Energy bounds for the spin-½ Heisenberg chain with bonds from the substitution A → ABB, B → AAA

An infinite chain has spins Sₙ of length ½ (ħ = 1). A bond of type A adds Sₙ·Sₙ₊₁ to H, and one of type B adds 0.75 Sₙ·Sₙ₊₁. The letters are those of the infinite word that A → ABB, B → AAA generates. Bound the ground-state energy per site, e.

Bounds are rounded outwards (lower ones down, upper ones up). Gaps come from the printed bounds.

The word begins ABBAAAAAAABBABBABBABBABB. The letter counts transform by [[1, 3], [2, 0]], with leading eigenvalue 3, so A and B have frequencies 3/5 and 2/5. Counting longer words in the substituted ones gives theirs likewise. Share each term equally among the windows of three spins that hold it. H is the sum of the windows' operators, so e is at least the mean of their lowest levels.

bonds | frequency | operator | lowest level
AA | 2/5 | 0.5 S₁·S₂ + 0.5 S₂·S₃ | −0.5
AB | 1/5 | 0.5 S₁·S₂ + 0.375 S₂·S₃ | −(7 + 2√13)/32 ≈ −0.4441
BA | 1/5 | 0.375 S₁·S₂ + 0.5 S₂·S₃ | −(7 + 2√13)/32 ≈ −0.4441
BB | 1/5 | 0.375 S₁·S₂ + 0.375 S₂·S₃ | −0.375

So e ≥ −0.4527.

On five spins equal shares give −0.4360. Shares may depend on the word, if they still add up along the chain. These optimized and rounded ones do better:

bonds | frequency | operator | lowest level
AAAA | 4/15 | 0.15 S₁·S₂ + 0.35 S₂·S₃ + 0.35 S₃·S₄ + 0.15 S₄·S₅ | −0.4676
AAAB | 1/15 | 0.15 S₁·S₂ + 0.35 S₂·S₃ + 0.45 S₃·S₄ + 0.2 S₄·S₅ | −0.5392
AABB | 1/15 | 0.15 S₁·S₂ + 0.3 S₂·S₃ + 0.25 S₃·S₄ + 0.1 S₄·S₅ | −0.3747
ABBA | 1/5 | 0.1 S₁·S₂ + 0.2 S₂·S₃ + 0.2 S₃·S₄ + 0.1 S₄·S₅ | −(2 + √13)/20 ≈ −0.2803
BAAA | 1/15 | 0.2 S₁·S₂ + 0.45 S₂·S₃ + 0.35 S₃·S₄ + 0.15 S₄·S₅ | −0.5392
BABB | 2/15 | 0.15 S₁·S₂ + 0.4 S₂·S₃ + 0.3 S₃·S₄ + 0.1 S₄·S₅ | −0.4476
BBAA | 1/15 | 0.1 S₁·S₂ + 0.25 S₂·S₃ + 0.3 S₃·S₄ + 0.15 S₄·S₅ | −0.3747
BBAB | 2/15 | 0.1 S₁·S₂ + 0.3 S₂·S₃ + 0.4 S₃·S₄ + 0.15 S₄·S₅ | −0.4476

So e ≥ −0.4220.

From above, cut the chain into blocks in symmetrized ground states, so that cut bonds average to zero. For example, open blocks have ground energies −0.750 for A, −0.563 for B, −1.616 for AAA, −1.448 for AAB, −1.385 for ABB and −1.286 for BAB. Optimized cuts give e ≤ −0.337 for blocks of up to 2 spins, −0.365 for 4, −0.378 for 6, −0.381 for 8, −0.387 for 10, −0.388 for 12 and −0.389 for 14. With up to six, the main blocks are ABBAB (34% of the spins), AAAAA (20%) and AAAAB (16%). After 6 substitutions A and B become blocks of 729 and 729 spins that tile the chain with the frequencies of A and B. On them, matrix-product states of bond dimension 16 have energies of at most −294.31 and −287.54, so the mean energy over the mean length gives e ≤ −0.400.

In the optimized lower bounds below, each window may pass to the next any operator on their common spins, which can beat the shares printed above. A gap is the distance to −0.400, as a fraction of |e| ≈ 0.400.

spins | words | equal shares | gap | optimized | gap | time
3 | 4 | −0.4527 | 13% | −0.4527 | 13% | 0.1 s
4 | 6 | −0.486 | 22% | −0.45001 | 13% | 0.2 s
5 | 8 | −0.4360 | 9.0% | −0.422 | 5.5% | 0.4 s
6 | 10 | −0.451 | 13% | −0.422 | 5.5% | 0.8 s
7 | 13 | −0.428 | 7.0% | −0.412 | 3.0% | 2 s
8 | 16 | −0.436 | 9.0% | −0.412 | 3.0% | 9 s

Hence −0.412 ≤ e ≤ −0.400. The lower bound comes from the optimized windows of seven spins in this table, by a separate certificate that is not printed.